Raising a lower bound a few operators at a time: 6 electrons in 7 orbitals of BeSi at 4.20 Å

BeSi, with its nuclei 4.20 Å apart along z. We keep 6 electrons in 7 localized ROHF/cc-pVTZ orbitals of the triplet, and freeze the other 12. Filled in the mean field: 1 = s(Si), 2 = s(Be). Half filled: 3 = px(Si), 4 = py(Si). Empty: 5 = pz(Si), 6 = py(Be), 7 = pz(Be).

Let a_p and b_p remove an up and a down electron from orbital p, and E_pq = a_p†a_q + b_p†b_q. Then H = Σ h_pq E_pq + ½ Σ (pq|rs) (E_pq E_rs − δ_qr E_ps) is defined by these rounded integrals, with h_pq = h_qp and (pq|rs) = (qp|rs) = (rs|pq). Any others are set to zero. That can drop small repulsion integrals, apart from their mean field, which we add to h. With that and the rounding, this H is only a model of the active space. Energies are in millihartree.
h11 = −1853, h22 = −1163, h33 = −1488, h44 = −1488, h55 = −1526, h66 = −1003, h77 = −1035, h12 = −10, h15 = 42, h17 = 21, h25 = 38, h27 = −93, h46 = 12, h57 = 12
(11|11) = 411, (11|22) = 128, (11|33) = 364, (11|44) = 364, (11|55) = 375, (11|66) = 123, (11|77) = 131, (22|22) = 342, (22|33) = 124, (22|44) = 124, (22|55) = 135, (22|66) = 340, (22|77) = 342, (33|33) = 356, (33|44) = 316, (33|55) = 325, (33|66) = 120, (33|77) = 127, (44|44) = 356, (44|55) = 325, (44|66) = 120, (44|77) = 127, (55|55) = 375, (55|66) = 129, (55|77) = 139, (66|66) = 364, (66|77) = 327, (77|77) = 368
(13|13) = 78, (14|14) = 78, (15|15) = 82, (25|25) = 4, (26|26) = 73, (27|27) = 74, (34|34) = 20, (35|35) = 21, (45|45) = 21, (67|67) = 19
(11|17) = −11, (11|25) = −17, (11|27) = 23, (11|46) = −8, (11|57) = 4, (22|15) = −21, (22|17) = 5, (22|25) = 19, (22|27) = 3, (22|46) = 5, (22|57) = 3, (33|17) = −9, (33|25) = −14, (33|27) = 22, (33|46) = −7, (33|57) = 3, (44|17) = −9, (44|25) = −14, (44|27) = 22, (44|46) = −8, (44|57) = 3, (55|17) = −8, (55|25) = −18, (55|27) = 26, (55|46) = −6, (55|57) = 3, (66|15) = −19, (66|17) = 4, (66|25) = 20, (66|46) = 5, (66|57) = 3, (77|15) = −23, (77|17) = 5, (77|25) = 18, (77|46) = 5, (77|57) = 3
(12|15) = −5, (12|27) = 2, (13|37) = −3, (14|16) = −3, (14|26) = 4, (14|47) = −3, (14|67) = 2, (15|27) = −7, (23|35) = −2, (24|26) = 2, (24|45) = −2, (26|45) = −2, (26|56) = 8, (27|57) = 4

E₀ is the lowest energy of this finite-basis H for 6 electrons with total spin 1. ⟨H⟩ is linear in the moments γ_pq = ⟨E_pq⟩ and Γ(pq|rs) = ⟨E_pq E_rs⟩ − δ_qr γ_ps, the spin-free one- and two-electron reduced density matrices (RDMs). As H is real, we can take the state to be real, with γ_pq = γ_qp and Γ(pq|rs) = Γ(rs|pq) = Γ(qp|sr). Minimizing ⟨H⟩ over all values of the moments that meet a chosen set of necessary conditions is a semidefinite program, and gives a lower bound (the variational 2-RDM method, or bootstrap).

Our operators are the excitations E_pq, the triplet excitations M_pq = √6 b_p†a_q, the singlet pairs S_pq = b_q a_p + b_p a_q, the triplet pairs T_pq = √6 a_q a_p, the hole pairs S† and T†, and c_p = √2 a_p and c†. The square roots only clear fractions. Averaging a state over all directions of its spin leaves γ and Γ unchanged, so we always do so, for trial states too. Then γ and Γ determine the averages of our operators' products. Normal ordering gives
⟨E_pq†E_rs⟩ = δ_pr γ_qs + Γ(qp|rs)
⟨M_pq†M_rs⟩ = 3δ_pr γ_qs − Γ(qp|rs) − 2Γ(qs|rp)
⟨S_pq†S_rs⟩ = Γ(pr|qs) + Γ(ps|qr)
⟨T_pq†T_rs⟩ = Γ(pr|qs) − Γ(ps|qr)
For holes, add 2δ_pq w_rs + 2δ_rs w_pq − δ_ps w_rq − δ_rq w_ps to each Γ(pq|rs), where w = δ − γ.

The N-representability conditions that we impose are:
- Sum rules, two for the number of electrons and one for the total spin: Σ γ_pp = 6, Σ_r Γ(pq|rr) = 5γ_pq and Σ Γ(pq|qp) = −10.
- Box bounds: 0 ≤ γ_pp ≤ 2, 0 ≤ Γ(pp|qq) ≤ 4, and any other γ is within ±1 and Γ within ±2.
- ⟨A†A⟩ ≥ 0 for each single operator A above.
- The square O†O has ⟨O†O⟩ ≥ 0 for every real combination O of the operators in a chosen basis, so that their moment matrix ⟨A†B⟩ is positive semidefinite. It has a block for each type of operator, and the constant 1 counts as type E. Complete blocks give the P (S, T), Q (S†, T†) and G (E, M) conditions.

This H is small enough to diagonalize, so we do that first. To make a trial state, we take the main kets of the exact lowest state, and optimize and round their amplitudes. This trial state, which we don't normalize, gives an upper bound. In its kets, pq creates the singlet pair a_p†b_q† + a_q†b_p†, pp creates a_p†b_p†, and a lone p creates a_p†.
ψ = 50|11 22 3 4⟩ − 10|11 66 3 4⟩ − 10|11 77 3 4⟩ − 7|22 55 3 4⟩ + |55 66 3 4⟩ + |55 77 3 4⟩
Its energy is U ≈ −5692.322, and its correlation energy, counted from its first ket, is 41. The orbitals hold 1.96, 1.85, 1.00, 1.00, 0.04, 0.07 and 0.07 electrons, each rounded separately. By the gap we mean U minus the lower bound, and by a gain or loss a rise or fall of the lower bound. We also solve with complete blocks beforehand, and use that bound and E₀ to judge our progress and decide when to stop.

We start from the 126 operators that come nearest to annihilating ψ, and add 6 by a quick search that, after each solve, takes the candidate with the highest estimated gain per operator. That gives this basis:
Block E: all but E31, E32, E33, E41, E42, E44, E52, E53, E54, E61, E62, E63, E64, E71, E72, E73 and E74
Block M: all but M31, M32, M33, M34, M41, M42, M43, M44, M51, M52, M53, M54, M61, M62, M63, M64, M71, M72, M73 and M74
Block S: all but S11, S12, S13, S14, S22, S23 and S24
Block S†: all but S35†, S36†, S37†, S45†, S46†, S47†, S55†, S56†, S57† and S67†
Block T: all but T12, T13, T14, T23, T24 and T34
Block T†: T12†, T13†, T14†, T15†, T16†, T17†, T23†, T24†, T25†, T26†, T27†
Block c: c5, c6, c7
Block c†: c1†, c2†
The bound is then −5836.9.

At each step we look for single operators or small groups that would rule out the current minimizer, and shortlist them, mainly by cheap estimates that use ψ. We try each candidate by solving again, and keep the one that raises the bound most per operator. Those that we show or work through are picked afterwards: the winner, and a sample that favours large gains and violations. Choices are made before rounding, and ties or very near ties are broken arbitrarily. Gains, losses and computed bounds follow from the rounded gaps, so a very small gain or loss shows as zero. Moments, matrix entries, weights and other diagnostics are each rounded from unrounded values, so they can disagree in the last digits, or show as zero when small. Numbers are computed in floating point unless they are called proved. Proved bounds are rounded outwards, and the windows between them come from the printed numbers, as do percentages. By the minimizer we mean the optimal moments, taken near their analytic centre if they aren't unique.

In tables, O combines the new operators, and perhaps some already in the basis, so that its square has a negative average at the minimizer.

Steps 1 and 2, showing only what we keep:
step | gap | add | O | ⟨O†O⟩ | in ψ | gain
1 | 144.6 | E41 | E41 − 0.9 E16 + 0.9 E26 | −5.8 | 1.0 | 35.9
2 | 108.7 | S55† | S22† + S55† | −6.7 | 4.2 | 31.9

The dual solution is a certificate: it writes ⟨H⟩ as the bound plus nonnegative terms, such as weighted squares. A term's slack is its value in ψ, so the slacks add up to the gap and show where the bound, or ψ, falls short. In a tight certificate, an operator's square can therefore have a large weight only if the operator nearly annihilates ψ. A certificate's split into squares isn't unique, so squares that we quote in different places can come from different splits.

Step 3. The gap is 76.8. We try 26 candidates, and show 9.
Terms with most slack, taking at most one from each block: 6.0(2 − Γ(13|37)) has 12; the square of S22† + 0.33 S77† + 0.33 S66† + 0.16 S25† + … with weight 55 has 11; 4.0(2 − Γ(23|35)) has 8.
(a) The minimizer has Γ(24|26) = −2 (0.00 in ψ; coefficient 4 in ⟨H⟩, counting every term with this moment), γ22 = 1.64, γ66 = 0.14, Γ(22|44) = 1.57, Γ(22|66) = 0.01, Γ(24|42) = −0.75 and Γ(26|62) = −0.01. For O = M26 − 0.8 M42,
⟨O†O⟩ = [3γ66 − 2Γ(22|66) − Γ(26|62)] + 0.64[3γ22 − 2Γ(22|44) − Γ(24|42)] + 4.8Γ(24|26) = 0.41 + 1.62 − 9.60 = −7.57, against 2.0 in ψ.
Adding M42 would constrain Γ(24|26) and Γ(24|45), whose box-bound terms have slack 8 + 8 = 16. It gains 7.0.
(b) The minimizer has Γ(22|22) = 1.64, Γ(44|66) = 0.19 and Γ(46|64) = −0.01. For O = S46 + 0.7 S22,
⟨O†O⟩ = [Γ(44|66) + Γ(46|64)] + 0.98Γ(22|22) + 2.8Γ(24|26) = 0.18 + 1.61 − 5.60 = −3.81, against 1.9 in ψ.
Adding S22 would constrain Γ(24|26), whose box-bound term has slack 8. It gains 19.5.
Gains from other candidates: E31 → 9.0; E42 → 13.2; E72 → 4.9; E73 → 11.5; M33 → 8.1; S37† → 0.2; S46† → 8.6.
We keep S22, which takes a singlet pair from s(Be). The new certificate has S22 in the square of S66 + 0.94 S77 + 0.5 S22 + 0.08 S25 + …, with weight 27, and its cross terms with S22 supply 53 of the coefficient 73 of Γ(26|26) in ⟨H⟩.

Step 4. The gap is 57.3. We try 26 candidates, and show 12.
(a) The minimizer has Γ(24|45) = 2 (0.00 in ψ; coefficient −4 in ⟨H⟩), γ44 = 0.75, Γ(24|42) = −0.69 and Γ(45|54) = −0.19. For O = E24 − 0.9 E54,
⟨O†O⟩ = [γ44 + Γ(24|42)] + 0.81[γ44 + Γ(45|54)] − 1.8Γ(24|45) = 0.06 + 0.45 − 3.60 = −3.09, against 0.87 in ψ.
Adding E54 would constrain Γ(24|45) and Γ(26|45), whose box-bound terms have slack 8 + 8 = 16. It gains 15.0.
(b) The minimizer has Γ(23|35) = 2 (0.00 in ψ; coefficient −4 in ⟨H⟩), γ33 = 0.77, γ55 = 0.54, Γ(22|55) = 0.86, Γ(25|33) = 0.10, Γ(25|52) = −0.37 and Γ(33|33) = 0.00. For O = M25 + 0.8 M33,
⟨O†O⟩ = [3γ55 − 2Γ(22|55) − Γ(25|52)] + 0.64[3γ33 − 3Γ(33|33)] − 1.6[2Γ(23|35) + Γ(25|33)] = 0.27 + 1.48 − 6.56 = −4.81, against 1.9 in ψ.
Adding M33 would constrain Γ(13|37) and Γ(23|35), whose box-bound terms have slack 12 + 8 = 20. It gains 8.4.
Gains from other candidates: E42 → 5.6; E53 → 6.7; M33, M44 and M52 → 28.9; M44 → 3.1; S13 → 0.0; S24 → 0.2; S35† → 0.0; S37† → 0.2; T13 → 0.0; T45† → 0.0.
We keep E54, which moves an electron from py(Si) to pz(Si).

Step 5. The gap is 42.3. We try 24 candidates, and show 8.
Terms with most slack: 6.0(2 − Γ(13|37)) has 12; 4.0(2 − Γ(23|35)) has 8.
(a) The minimizer has Γ(23|35) = 2 (0.00 in ψ; coefficient −4 in ⟨H⟩), Γ(22|33) = 1.42, Γ(23|32) = −0.82, Γ(25|33) = 0.10, Γ(33|55) = 0.21 and Γ(35|53) = −0.21. For O = S35 − 0.9 S23,
⟨O†O⟩ = [Γ(33|55) + Γ(35|53)] + 0.81[Γ(22|33) + Γ(23|32)] − 1.8[Γ(23|35) + Γ(25|33)] = 0.00 + 0.49 − 3.78 = −3.29, against 0.77 in ψ.
Adding S23 would constrain Γ(23|35), whose box-bound term has slack 8.0. It gains 0.2. The new minimizer satisfies this square mainly by moving Γ(25|33) from 0.10 to −1.97.
(b) The minimizer has Γ(13|37) = 2 (0.00 in ψ; coefficient −6 in ⟨H⟩), γ33 = 0.82 (1.00 in ψ), Γ(11|33) = 1.54, Γ(13|31) = −0.82, Γ(17|33) = −0.07, Γ(33|77) = 0.11 and Γ(37|73) = −0.11. For O = M13 + 0.6 M73,
⟨O†O⟩ = [3γ33 − 2Γ(11|33) − Γ(13|31)] + 0.36[3γ33 − 2Γ(33|77) − Γ(37|73)] − 1.2[Γ(13|37) + 2Γ(17|33)] = 0.20 + 0.85 − 2.23 = −1.18, against 1.1 in ψ.
Adding M73 would constrain Γ(13|37), whose box-bound term has slack 12.0. It gains 0.0. The new minimizer satisfies this square mainly by moving Γ(17|33) from −0.07 to −0.94.
(c) For O = E13 − 0.8 E73,
⟨O†O⟩ = [γ33 + Γ(13|31)] + 0.64[γ33 + Γ(37|73)] − 1.6Γ(13|37) = 0.00 + 0.45 − 3.20 = −2.75, against 0.64 in ψ.
Adding E73 would constrain Γ(13|37), whose box-bound term has slack 12.0. It gains 11.5.
Gains from other candidates: E72 → 4.2; M33 → 8.7; S11 → 1.3; S24 → 0.0; S35† → 0.0.
We keep E73, which moves an electron from px(Si) to pz(Be).

Step 6. The gap is 30.8. We try 24 candidates, and show 9.
Slack in each block or other part of the certificate, leaving out any that rounds to zero: box bounds 8.0, single operators 0.2, E 12.3, M 1.0, S 3.1, S† 6.0, T 0.2.
Terms with most slack: 4.0(2 − Γ(23|35)) has 8; the square of E27 − 0.63 E15 − 0.39 E51 − 0.38 + … with weight 19 has 5; the square of S11† + 0.25 S33† + 0.23 S55† + 0.22 S44† + … with weight 68 has 2.6.
(a) The minimizer has Γ(23|35) = 2 (0.00 in ψ; coefficient −4 in ⟨H⟩), γ22 = 1.77, γ25 = 0.10, γ55 = 0.35, Γ(23|32) = −0.75 and Γ(35|53) = −0.26. For O = E35 − 0.8 E32,
⟨O†O⟩ = [γ55 + Γ(35|53)] + 0.64[γ22 + Γ(23|32)] − 1.6[γ25 + Γ(23|35)] = 0.09 + 0.65 − 3.36 = −2.62, against 0.61 in ψ.
Adding E32 gains 5.9.
(b) The minimizer has Γ(22|33) = 1.36, Γ(25|33) = 0.10 and Γ(33|55) = 0.26. For O = S35 − 0.9 S23,
⟨O†O⟩ = [Γ(33|55) + Γ(35|53)] + 0.81[Γ(22|33) + Γ(23|32)] − 1.8[Γ(23|35) + Γ(25|33)] = 0.00 + 0.49 − 3.78 = −3.29, against 0.77 in ψ.
Adding S23 gains 0.2. The new minimizer satisfies this square mainly by moving Γ(25|33) from 0.10 to −1.97.
(c) The minimizer has Γ(55|55) = 0.005 (0.037 in ψ), Γ(15|15) = −0.294 (−0.269 in ψ; coefficient 82 in ⟨H⟩) and Γ(11|11) = 1.90. For O = S55 + 0.2 S11,
⟨O†O⟩ = 2Γ(55|55) + 0.08Γ(11|11) + 0.8Γ(15|15) = 0.010 + 0.152 − 0.235 = −0.073, against 0.016 in ψ.
Adding S11 gains 1.2.
Gains from other candidates: E53 → 6.9; E62 → 1.1; M33 → 3.0; M52 → 0.1; S35† → 0.0; S46† → 0.5.
We keep E53, which moves an electron from px(Si) to pz(Si). The new certificate has E53 in the square of E23 + 0.71 E37 − 0.68 E53 + 0.38 E35 + …, with weight 2.9, and its cross terms with E53 supply all of the coefficient −4 of Γ(23|35) in ⟨H⟩.

If a square averages to −v at the minimizer, forcing it up to zero should raise the bound by about kv²/2, where k is its stiffness. A new operator often gains more than that, since it allows other squares too. One extra solve gives the stiffness of every square: 1/k = gᵀ(∇²Φ)⁻¹g, where g is the gradient of that average with respect to the independent moments, and Φ = −μ Σ log det is the interior-point solver's barrier, summed over the blocks and scalar inequalities, at the central path's point with μ = gap/200. These estimates can be a poor guide, so we leave them out at steps where box bounds account for much of the gap.

Step 7. The gap is 23.85. We try 28 candidates, and show 9.
The off-diagonal moments that lower the minimizer's energy most, relative to ψ, are Γ(15|51) = −0.21 (0.00 in ψ; coefficient 82 in ⟨H⟩), Γ(27|27) = −0.48 (−0.37 in ψ; coefficient 74 in ⟨H⟩), Γ(11|25) = 0.19 (0.00 in ψ; coefficient −34 in ⟨H⟩) and Γ(13|13) = −0.08 (0.00 in ψ; coefficient 78 in ⟨H⟩).
The minimizer has Γ(14|47) = 0.45 (0.00 in ψ; coefficient −6 in ⟨H⟩) and Γ(15|27) = 0.41 (0.00 in ψ; coefficient −14 in ⟨H⟩). For A = M17, B = M44, C = M52 and D = M33,
⟨A†A⟩ = 3γ77 − 2Γ(11|77) − Γ(17|71) = 0.04
⟨A†B⟩ = −2Γ(14|47) − Γ(17|44) = −0.83, ⟨B†B⟩ = 3γ44 − 3Γ(44|44) = 2.81
⟨A†C⟩ = −2Γ(15|27) − Γ(17|25) = −0.83, ⟨B†C⟩ = −2Γ(24|45) − Γ(25|44) = −0.73, ⟨C†C⟩ = 3γ22 − 2Γ(22|55) − Γ(25|52) = 4.71
⟨A†D⟩ = −2Γ(13|37) − Γ(17|33) = −0.15, ⟨B†D⟩ = −Γ(33|44) − 2Γ(34|43) = 0.76, ⟨C†D⟩ = −2Γ(23|35) − Γ(25|33) = −0.98, ⟨D†D⟩ = 3γ33 − 3Γ(33|33) = 2.56
So O = A + 0.3B + 0.2C + 0.05D has ⟨O†O⟩ = −0.44, against 0.53 in ψ.
Adding M33, M44 and M52 would give the enlarged matrix the lowest eigenvalue −0.63, whose eigenvector's square has stiffness 0.61, which suggests a gain of 0.12. They gain 1.92, and separately they gain 0.32, 0.16 and 0.14.
Other candidates:
add | lowest eigenvector of the enlarged matrix | eigenvalue −v | eigenvector's square in ψ | k | kv²/2 | gain
E72 | 0.7 E27 − 0.6 E15 + 0.3 E72 − 0.2 E51 + … | −0.18 | 0.10 | 150 | 2.4 | 4.28
M33 | 0.7 M25 + 0.5 M22 + 0.4 M33 + 0.2 M17 + … | −0.28 | 0.37 | 0.41 | 0.02 | 0.32
M44 | 0.8 M17 + 0.5 M25 + 0.3 M44 + 0.2 M77 + … | −0.35 | 0.36 | 0.31 | 0.02 | 0.16
M44, M52 | 0.8 M17 + 0.4 M44 + 0.3 M25 + 0.2 M22 + … | −0.53 | 0.57 | 0.18 | 0.03 | 0.30
S11 | 0.8 S55 − 0.4 S46 + 0.2 S33 + 0.2 S11 + … | −0.15 | 0.032 | 74 | 0.83 | 1.47
S46† | 0.7 S11† − 0.4 S12† − 0.3 S46† + 0.3 S44† + … | −0.15 | 0.13 | 0.62 | 0.01 | 0.59
T12 | 0.8 T57 + 0.5 T27 − 0.3 T46 − 0.1 T12 + … | −0.047 | 0.065 | 2.1 | <0.01 | 0.00
T14 | 0.9 T47 − 0.2 T56 + 0.2 T45 − 0.2 T14 + … | −0.087 | 0.19 | 1.0 | <0.01 | 0.00
We keep E72, which moves an electron from s(Be) to pz(Be). To see why E27 and E72 go together, note that E27|11 77 3 4⟩ = E72|11 22 3 4⟩. These kets have amplitudes −10 and 50 in ψ, so they cancel in E27 + 0.2 E72. Its square averages to 0.00012 in ψ, against 0.073 for E27 alone. The new certificate has E72 in the square of E27 + 0.24 E72 − 0.23 E77 + 0.43 + …, with weight 89, and its cross terms with E72 supply 42 of the coefficient 74 of Γ(27|27) in ⟨H⟩.

Step 8. The gap is 19.57. We try 25 candidates, and show 11.
Slack by part: E 10.3, M 0.7, S 2.6, S† 5.8, T 0.2.
Terms with most slack: the square of E26 + 0.71 E14 − 0.66 E47 − 0.62 E16 + … with weight 7.9 has 3.3; the square of S11† + 0.26 S33† + 0.24 S55† + 0.23 S44† + … with weight 72 has 3.1.
(a) The minimizer has Γ(14|26) = −0.19 (0.00 in ψ; coefficient 8 in ⟨H⟩). For A = E26, B = E14, C = E62 and D = E41,
⟨A†A⟩ = γ66 + Γ(26|62) = 0.089
⟨A†B⟩ = Γ(14|62) = 0.003, ⟨B†B⟩ = γ44 + Γ(14|41) = 0.01
⟨A†C⟩ = Γ(26|26) = −0.44, ⟨B†C⟩ = Γ(14|26) = −0.19, ⟨C†C⟩ = γ22 + Γ(26|62) = 1.78
⟨A†D⟩ = Γ(14|26) = −0.19, ⟨B†D⟩ = Γ(14|14) = −0.03, ⟨C†D⟩ = Γ(14|62) = 0.00, ⟨D†D⟩ = γ11 + Γ(14|41) = 0.96
So O = A + 0.7B + 0.3C + 0.2D has ⟨O†O⟩ = −0.13, against 0.067 in ψ.
Adding E62 would give eigenvalue −0.11 and stiffness 13, so we expect 0.08. It gains 1.82.
(b) The minimizer has Γ(14|47) = 0.45 (0.00 in ψ; coefficient −6 in ⟨H⟩), γ44 = 0.94, γ77 = 0.112, Γ(11|77) = 0.171, Γ(17|44) = −0.13, Γ(17|71) = −0.08 and Γ(44|44) = 0.00. For O = M17 + 0.3 M44,
⟨O†O⟩ = [3γ77 − 2Γ(11|77) − Γ(17|71)] + 0.09[3γ44 − 3Γ(44|44)] − 0.6[2Γ(14|47) + Γ(17|44)] = 0.074 + 0.254 − 0.462 = −0.134, against 0.27 in ψ.
Adding M44 would give eigenvalue −0.33 and stiffness 0.27, so we expect 0.01. It gains 0.23.
(c) The minimizer has Γ(14|41) = −0.93 and Γ(47|74) = 0.06. For O = E14 − 0.4 E74,
⟨O†O⟩ = [γ44 + Γ(14|41)] + 0.16[γ44 + Γ(47|74)] − 0.8Γ(14|47) = 0.010 + 0.160 − 0.360 = −0.190, against 0.17 in ψ.
Adding E74 would give eigenvalue −0.17 and stiffness 27, so we expect 0.39. It gains 1.06.
Gains from other candidates: E32 → 0.21; E61 → 0.34; M52 → 0.18; M71 → 0.53; S11 → 1.62; S23 → 0.00; S24 → 0.00; T12 → 0.19.
We keep E62, which moves an electron from s(Be) to py(Be). Note that E26|11 66 3 4⟩ = E62|11 22 3 4⟩. These kets have amplitudes −10 and 50 in ψ, so they cancel in E26 + 0.2 E62. Its square averages to 0.00012 in ψ, against 0.073 for E26 alone. The new certificate has E62 in the square of E26 + 0.22 E62 + 0.1 E56 + 0.06 E14 + …, with weight 77, and its cross terms with E62 supply 34 of the coefficient 73 of Γ(26|26) in ⟨H⟩.

Step 9. The gap is 17.75. We try 24 candidates, and show 8.
(a) The minimizer has γ11 = 1.889 (1.96 in ψ), Γ(11|17) = −0.15 (0.00 in ψ; coefficient −22 in ⟨H⟩), γ17 = −0.15, γ77 = 0.110, Γ(11|11) = 1.888, Γ(11|77) = 0.158, Γ(17|71) = −0.078, Γ(17|77) = 0.00 and Γ(77|77) = 0.098. For O = M11 − 0.6 M77 − 0.1 M71,
⟨O†O⟩ = [3γ11 − 3Γ(11|11)] + 0.36[3γ77 − 3Γ(77|77)] + 0.01[3γ11 − 2Γ(11|77) − Γ(17|71)] + 1.2[Γ(11|77) + 2Γ(17|71)] + 0.6Γ(11|17) + 0.12[3γ17 − 3Γ(17|77)] = 0.003 + 0.013 + 0.054 + 0.002 − 0.090 − 0.054 = −0.072, against 0.057 in ψ.
Adding M71 would give eigenvalue −0.074 and stiffness 51, so we expect 0.14. It gains 0.51.
(b) The minimizer has Γ(15|15) = −0.35 (−0.27 in ψ; coefficient 82 in ⟨H⟩) and Γ(55|55) = 0.008 (0.037 in ψ). For O = S55 + 0.2 S11,
⟨O†O⟩ = 2Γ(55|55) + 0.08Γ(11|11) + 0.8Γ(15|15) = 0.016 + 0.151 − 0.280 = −0.113, against 0.016 in ψ.
Adding S11 would give eigenvalue −0.18 and stiffness 77, so we expect 1.2. It gains 1.82.
(c) The minimizer has Γ(14|47) = 0.54 (0.00 in ψ; coefficient −6 in ⟨H⟩) and Γ(24|45) = 0.39 (0.00 in ψ; coefficient −4 in ⟨H⟩). For A = M17, B = M25 and C = M44,
⟨A†A⟩ = 3γ77 − 2Γ(11|77) − Γ(17|71) = 0.09
⟨A†B⟩ = −2Γ(12|57) − Γ(17|52) = −0.03, ⟨B†B⟩ = 3γ55 − 2Γ(22|55) − Γ(25|52) = 0.24
⟨A†C⟩ = −2Γ(14|47) − Γ(17|44) = −0.95, ⟨B†C⟩ = −2Γ(24|45) − Γ(25|44) = −0.96, ⟨C†C⟩ = 3γ44 − 3Γ(44|44) = 2.99
So O = A + 0.8B + 0.5C has ⟨O†O⟩ = −0.77, against 0.75 in ψ.
Adding M44 would give eigenvalue −0.49 and stiffness 0.21, so we expect 0.03. It gains 0.33.
Gains from other candidates: E74 → 1.40; M54 → 0.00; S23 → 0.00; S46† → 0.66; T24 → 0.01.
We keep S11, which takes a singlet pair from s(Si). Note that S55|22 55 3 4⟩ = S11|11 22 3 4⟩. These kets have amplitudes −7 and 50 in ψ, so they cancel in S55 + 0.14 S11. Its square averages to 0.00047 in ψ, against 0.074 for S55 alone. The new certificate has S11 in the square of S55 + 0.6 S33 + 0.32 S44 + 0.23 S11 − 0.16 S46 + …, with weight 10, and its cross terms with S11 supply −1.5 of the coefficient −6 of Γ(14|16) in ⟨H⟩.

Step 10. The gap is 15.93. We try 24 candidates, and show 8.
(a) The minimizer has Γ(14|47) = 0.52 (0.00 in ψ; coefficient −6 in ⟨H⟩), γ44 = 0.96, Γ(14|41) = −0.95 and Γ(47|74) = 0.08. For O = E14 − 0.4 E74,
⟨O†O⟩ = [γ44 + Γ(14|41)] + 0.16[γ44 + Γ(47|74)] − 0.8Γ(14|47) = 0.01 + 0.17 − 0.42 = −0.24, against 0.17 in ψ.
Adding E74 would give eigenvalue −0.22 and stiffness 26, so we expect 0.63. It gains 1.33.
(b) The minimizer has Γ(17|22) = −0.29 (0.00 in ψ; coefficient 10 in ⟨H⟩) and Γ(22|57) = −0.11 (0.00 in ψ; coefficient 6 in ⟨H⟩). For A = T27, B = T25 and C = T12,
⟨A†A⟩ = Γ(22|77) − Γ(27|72) = 0.038
⟨A†B⟩ = Γ(22|57) − Γ(25|72) = −0.164, ⟨B†B⟩ = Γ(22|55) − Γ(25|52) = 0.84
⟨A†C⟩ = Γ(12|27) − Γ(17|22) = 0.43, ⟨B†C⟩ = Γ(12|25) − Γ(15|22) = 0.00, ⟨C†C⟩ = Γ(11|22) − Γ(12|21) = 5.36
So O = A + 0.2B − 0.1C has ⟨O†O⟩ = −0.026, against 0.059 in ψ.
Adding T12 would give eigenvalue −0.030 and stiffness 44, so we expect 0.02. It gains 0.16.
(c) The minimizer has Γ(14|47) = 0.52 (0.00 in ψ; coefficient −6 in ⟨H⟩) and Γ(22|55) = 0.57 (0.07 in ψ). For A = M17, B = M25 and C = M44,
⟨A†A⟩ = 3γ77 − 2Γ(11|77) − Γ(17|71) = 0.07
⟨A†B⟩ = −2Γ(12|57) − Γ(17|52) = −0.03, ⟨B†B⟩ = 3γ55 − 2Γ(22|55) − Γ(25|52) = 0.24
⟨A†C⟩ = −2Γ(14|47) − Γ(17|44) = −0.92, ⟨B†C⟩ = −2Γ(24|45) − Γ(25|44) = −0.82, ⟨C†C⟩ = 3γ44 − 3Γ(44|44) = 2.88
So O = A + 0.7B + 0.5C has ⟨O†O⟩ = −0.63, against 0.75 in ψ.
Adding M44 would give eigenvalue −0.44 and stiffness 0.19, so we expect 0.02. It gains 0.25.
Gains from other candidates: E61 → 0.22; M71 → 0.48; S46† → 0.54; S47† → 0.00; T24 → 0.06.
We keep E74, which moves an electron from py(Si) to pz(Be).

Step 11. The gap is 14.60. We try 26 candidates, and show 10.
Slack by part: single operators 0.3, E 7.6, M 0.5, S 1.7, S† 4.5.
(a) The minimizer has Γ(14|16) = 0.27 (0.00 in ψ; coefficient −6 in ⟨H⟩) and Γ(11|11) = 1.89 (1.96 in ψ). For A = S11†, B = S46† and C = S55†,
⟨A†A⟩ = 4 − 4γ11 + 2Γ(11|11) = 0.21
⟨A†B⟩ = 2Γ(14|16) = 0.54, ⟨B†B⟩ = 2 − γ44 − γ66 + Γ(44|66) + Γ(46|64) = 1.06
⟨A†C⟩ = 2Γ(15|15) = −0.56, ⟨B†C⟩ = 2Γ(45|65) = −0.07, ⟨C†C⟩ = 4 − 4γ55 + 2Γ(55|55) = 2.48
So O = A − 0.4B + 0.2C has ⟨O†O⟩ = −0.17, against 0.17 in ψ.
Adding S46† would give eigenvalue −0.20 and stiffness 24, so we expect 0.48. It gains 1.24.
(b) The minimizer has Γ(24|45) = 0.40 (0.00 in ψ; coefficient −4 in ⟨H⟩), Γ(45|54) = −0.31 (−0.02 in ψ; coefficient 21 in ⟨H⟩), Γ(25|44) = 0.15 (0.00 in ψ; coefficient −28 in ⟨H⟩), Γ(22|44) = 1.68, Γ(24|42) = −0.67 and Γ(44|55) = 0.31. For O = S45 − 0.4 S24,
⟨O†O⟩ = [Γ(44|55) + Γ(45|54)] + 0.16[Γ(22|44) + Γ(24|42)] − 0.8[Γ(24|45) + Γ(25|44)] = 0.00 + 0.16 − 0.44 = −0.28, against 0.17 in ψ.
Adding S24 would give eigenvalue −0.25 and stiffness 0.14, so we expect less than 0.01. It gains 0.00. The new minimizer satisfies this square mainly by moving Γ(25|44) from 0.15 to −0.41.
(c) The minimizer has γ44 = 0.928 (1.00 in ψ) and Γ(22|44) = 1.683. For O = M24 + 0.3 M54,
⟨O†O⟩ = [3γ44 − 2Γ(22|44) − Γ(24|42)] + 0.09[3γ44 − 2Γ(44|55) − Γ(45|54)] − 0.6[Γ(24|45) + 2Γ(25|44)] = 0.088 + 0.223 − 0.420 = −0.109, against 0.49 in ψ.
Adding M54 would give eigenvalue −0.13 and stiffness 0.077, so we expect less than 0.01. It gains 0.00. The new minimizer satisfies this square mainly by moving Γ(25|44) from 0.15 to −0.16.
Gains from other candidates: E31 → 0.24; E61 → 0.64; M33 and M44 → 1.34; M44 → 0.12; M64 → 0.06; S12 → 0.05; T24 → 0.03.
We keep S46†, which puts a singlet pair into py(Si) and py(Be). The new certificate has S46† in the square of S11† + 0.24 S33† + 0.24 S44† − 0.022 S46† + …, with weight 73.

Steps 12 and 13, showing only what we keep:
step | gap | add | O | ⟨O†O⟩ | in ψ | gain
12 | 13.36 | E52 | (no short one found with round coefficients and a sizeable violation) | – | – | 0.75
13 | 12.61 | M72 | M27 − 0.4 M15 − 0.2 M72 | −0.049 | 0.018 | 0.40

Step 14. The gap is 12.21. We try 24 candidates, and show 5.
Terms with most slack: the square of S11† + 0.25 S33† + 0.24 S44† + 0.21 S55† + … with weight 76 has 1.9; the square of E23 + 0.77 E37 − 0.6 E53 − 0.18 E13 + … with weight 3.3 has 1.5; the square of S45 − 0.05 S26 − 0.03 S67 − 0.03 S47 + … with weight 23 has 0.43.
Gains from some candidates: E42 → 0.11; M33 → 0.22; S12 → 0.04; S23 → 0.00; S24 → 0.00.
A larger group can help where its members can't. So when progress is slow, we may also add many of a block's operators at once, and repeatedly drop those that the certificate needs least. Of the groups along the way that are small enough for one step (never over 14) and keep over 15% of the gain that the pruning starts with, we take the one that gains most per operator. Blocks that are hardly violated or lack fewer than four operators are left out. A dash means that the operators added gain too little to be worth pruning, or that pruning left no such group.
block | lowest eigenvalue if complete | missing operators | gain from all | group left by pruning | its gain | per operator
E | −0.11 | 9 | 0.50 | – | – | –
M | −0.32 | 19 | 1.18 | M33, M44 | 0.93 | 0.47
S | −0.15 | 5 | 1.91 | S23, S24 | 1.86 | 0.93
S† | −0.023 | 8 | 0.60 | S37†, S47† | 0.57 | 0.29
T | −0.016 | 6 | 0.04 | – | – | –
We keep S23 and S24.

Step 15, showing only what we keep:
step | gap | add | O | ⟨O†O⟩ | in ψ | gain
15 | 10.35 | E31 | E13 − 0.2 E73 + 0.1 E31 | −0.017 | 0.067 | 0.27

With 16 operators added, the bound is −5702.40 and the gap is 10.08. We stop here, because little is left to gain in this way.

To judge what completing one block would gain, we can add up kv²/2 over the negative eigenvectors that it would have at the last minimizer:
block | lowest eigenvalue | Σ kv²/2 | gain
E | −0.16 | 0.02 | 0.32
M | −0.080 | 0.07 | 0.50
S | −0.017 | 0.01 | 0.06
S† | −0.047 | <0.01 | 0.60
T | −0.030 | 0.02 | 0.03
T† | 0.069 | 0 | 0.00
Completing every block, which gives all of P, Q and G, would leave a gap of 8.88. Adding the T1 and T2 conditions as well, ⟨O†O + OO†⟩ ≥ 0 for every cubic O, would leave 1.123.

To see which of the first 14 choices still matter, we take each out of the final basis in turn:
operators | gain when added | loss if removed now
E41 | 35.9 | 1.03
S55† | 31.9 | 15.20
S22 | 19.5 | 8.11
E54 | 15.0 | 1.65
E73 | 11.5 | 2.50
E53 | 6.9 | 0.06
E72 | 4.28 | 4.68
E62 | 1.82 | 2.97
S11 | 1.82 | 1.13
E74 | 1.33 | 2.45
S46† | 1.24 | 1.14
E52 | 0.75 | 0.14
M72 | 0.40 | 0.54
S23, S24 | 1.86 | 1.99

The sum-of-squares certificate for the conditions that we chose, rounded to rational numbers and verified in exact arithmetic, proves E₀ ≥ −5702.41. These are some of its main squares:
weight | operator | slack
206 | E22 + 0.97 E77 + 0.95 E66 − 1.97 + … | 0.4
87 | E26 + 0.21 E62 + 0.06 E76 − 0.05 E67 + … | 0.2
78 | S11† + 0.23 S33† + 0.23 S44† + 0.22 S55† + … | 2.1
71 | E27 + 0.22 E72 − 0.12 E15 − 0.07 E51 + … | 0.6
25 | S66 + 0.55 S77 + 0.34 S22 + 0.13 S25 + … | 0.1
15 | M27 + 0.54 M77 − 0.2 M72 + 0.13 M25 + … | 0.02
The sum E22 + E66 + E77 counts the electrons in s(Be), py(Be) and pz(Be) together, and that number fluctuates much less than its parts: its variance is 0 in ψ, against 0.27 for E22 alone.

With the trial state, we have proved −5702.41 ≤ E₀ ≤ −5692.32, a window of 10.09, or 25% of ψ's correlation energy. Our earlier diagonalization gave E₀ ≈ −5693.11, so the lower bound is off by 9.30 and the upper by 0.79.